Necessary and sufficient conditions for the Woods–Saxon well of radius 1 to bind

In the continuum in three dimensions, H = −∇² − g v(r) (ħ = 1, mass ½), with v(r) = 1/(1 + e^(r − 1)). For angular momenta ℓ = 0, 1, 2, 4, 5, 6 and 15, bound the coupling at which the first bound state appears.

Bounds and their coefficients are rounded outwards (lower bounds down, sufficient couplings up). The table of lower bounds and the errors come from the printed numbers.

With t = ln r and λ = ℓ + ½, a sector binds exactly when some w(t), which stands for √r times the radial function, has ∫(w′² + λ²w²) dt < g∫q w² dt, where q = r²v. Hölder's inequality and the sharp Sobolev inequality on the line then require g^p I(p) ≥ C(2λ)^(2p−1), with I(p) = ∫q^p dt and C = p^p Γ(p)²/((p − 1)^(p−1) Γ(2p)) (Glaser–Martin–Grosse–Thirring). p = 1 is Bargmann's condition.

I(1) = ∫ r/(1 + e^(r − 1)) dr ≈ 1.80629, so g ≥ 1.1072λ
I(5/4) = ∫ r^(3/2)/(1 + e^(r − 1))^(5/4) dr ≈ 1.64607, so g ≥ 1.7306λ^(6/5)
I(3/2) = ∫ r²/(1 + e^(r − 1))^(3/2) dr ≈ 1.53774, so g ≥ 1.9168λ^(4/3)
I(2) = ∫ r³/(1 + e^(r − 1))² dr ≈ 1.40436, so g ≥ 1.9487λ^(3/2)
I(3) = ∫ r⁵/(1 + e^(r − 1))³ dr ≈ 1.290741, so g ≥ 1.7734λ^(5/3)
I(4) = ∫ r⁷/(1 + e^(r − 1))⁴ dr ≈ 1.26631, so g ≥ 1.6175λ^(7/4)
I(6) = ∫ r¹¹/(1 + e^(r − 1))⁶ dr ≈ 1.33570, so g ≥ 1.4217λ^(11/6)
p → ∞ is Hardy's bound. q peaks at r ≈ 2.46, where dq/dr = 2r/(1 + e^(r − 1)) − r²e^(r − 1)/(1 + e^(r − 1))² vanishes, and q ≤ 1.1406 gives g ≥ 0.87673λ².

The resulting lower bounds on g are:
ℓ | p = 1 | 5/4 | 3/2 | 2 | 3 | 4 | 6 | ∞
0 | 0.553 | 0.753 | 0.7606 | 0.688 | 0.558 | 0.480 | 0.398 | 0.219
1 | 1.66 | 2.81 | 3.29 | 3.579 | 3.48 | 3.28 | 2.98 | 1.97
2 | 2.76 | 5.19 | 6.50 | 7.70 | 8.166 | 8.03 | 7.62 | 5.47
4 | 4.98 | 10.5 | 14.2 | 18.6 | 21.75 | 22.48 | 22.40 | 17.7
5 | 6.08 | 13.3 | 18.6 | 25.1 | 30.3 | 31.95 | 32.369 | 26.5
6 | 7.19 | 16.3 | 23.2 | 32.2 | 40.1 | 42.7 | 43.969 | 37.0
15 | 17.1 | 46.4 | 74.0 | 118 | 170 | 195 | 216 | 210

As v never rises, the s wave also needs √g ∫√v dr ≥ π/2 (Calogero–Cohn), and ∫√v dr ≈ 2.54905 gives g ≥ 0.379. Martin's s-wave condition is g² ∫v dr ∫r²v dr ≥ 1. Here ∫v dr ≈ 1.31326 and ∫r²v dr ≈ 4.32833, so g ≥ 0.419.

Any trial w gives a sufficient coupling, the left side's integral over the right's. Calogero's has a kink at r = R, and the Sobolev optimizers are smooth.
ℓ = 0: √min(r/R, R/r) with R = 2.2 gives 1/1.1409, or 0.877. √sech(ln(r/2.1)) gives (3π/8)/1.52394, or 0.7731.
ℓ = 1: min(r/R, R/r)^(3/2) with R = 2.4 gives 3/0.62146, or 4.83. sech(3 ln(r/2.3)/2) gives 4/1.10478, or 3.621.
ℓ = 2: min(r/R, R/r)^(5/2) with R = 2.4 gives 5/0.41584, or 12.03. sech²(5 ln(r/2.3)/4) gives 8/0.976377, or 8.1936.
ℓ = 4: min(r/R, R/r)^(9/2) with R = 2.4 gives 9/0.24512, or 36.8. sech³(3 ln(r/2.4)/2) gives (576/35)/0.726206, or 22.662.
ℓ = 5: min(r/R, R/r)^(11/2) with R = 2.4 gives 11/0.20261, or 54.3. sech⁵(11 ln(r/2.4)/10) gives (512/21)/0.750840, or 32.472.
ℓ = 6: min(r/R, R/r)^(13/2) with R = 2.5 gives 13/0.17248, or 75.4. sech⁵(13 ln(r/2.4)/10) gives (6656/231)/0.654456, or 44.028.
ℓ = 15: min(r/R, R/r)^(31/2) with R = 2.6 gives 31/0.073029, or 425. sech⁸(31 ln(r/2.4)/16) gives (1015808/12155)/0.365261, or 228.8.

A validated node count gives the true thresholds, and relative errors are measured from the middle of its interval. The table has them for the better upper bound and for the best finite p above. Its last columns share out the latter's loss, unless that is negligible, between the two inequalities, in the true state (uncertified).
ℓ | between | upper bound's error | p | its error | Hölder's share | Sobolev's
0 | 0.76976 and 0.76977 | 0.43% | 3/2 | 1.2% | 77% | 23%
1 | 3.6078 and 3.6079 | 0.36% | 2 | 0.80% | 70% | 30%
2 | 8.18719 and 8.18720 | 0.078% | 3 | 0.26% | 77% | 23%
4 | 22.5934 and 22.5935 | 0.30% | 4 | 0.50% | 61% | 39%
5 | 32.4243 and 32.4244 | 0.15% | 6 | 0.17% | 61% | 39%
6 | 44.0080 and 44.0081 | 0.045% | 6 | 0.089% | 68% | 32%
15 | 227.16 and 227.17 | 0.72% | 6 | 4.9% | 53% | 47%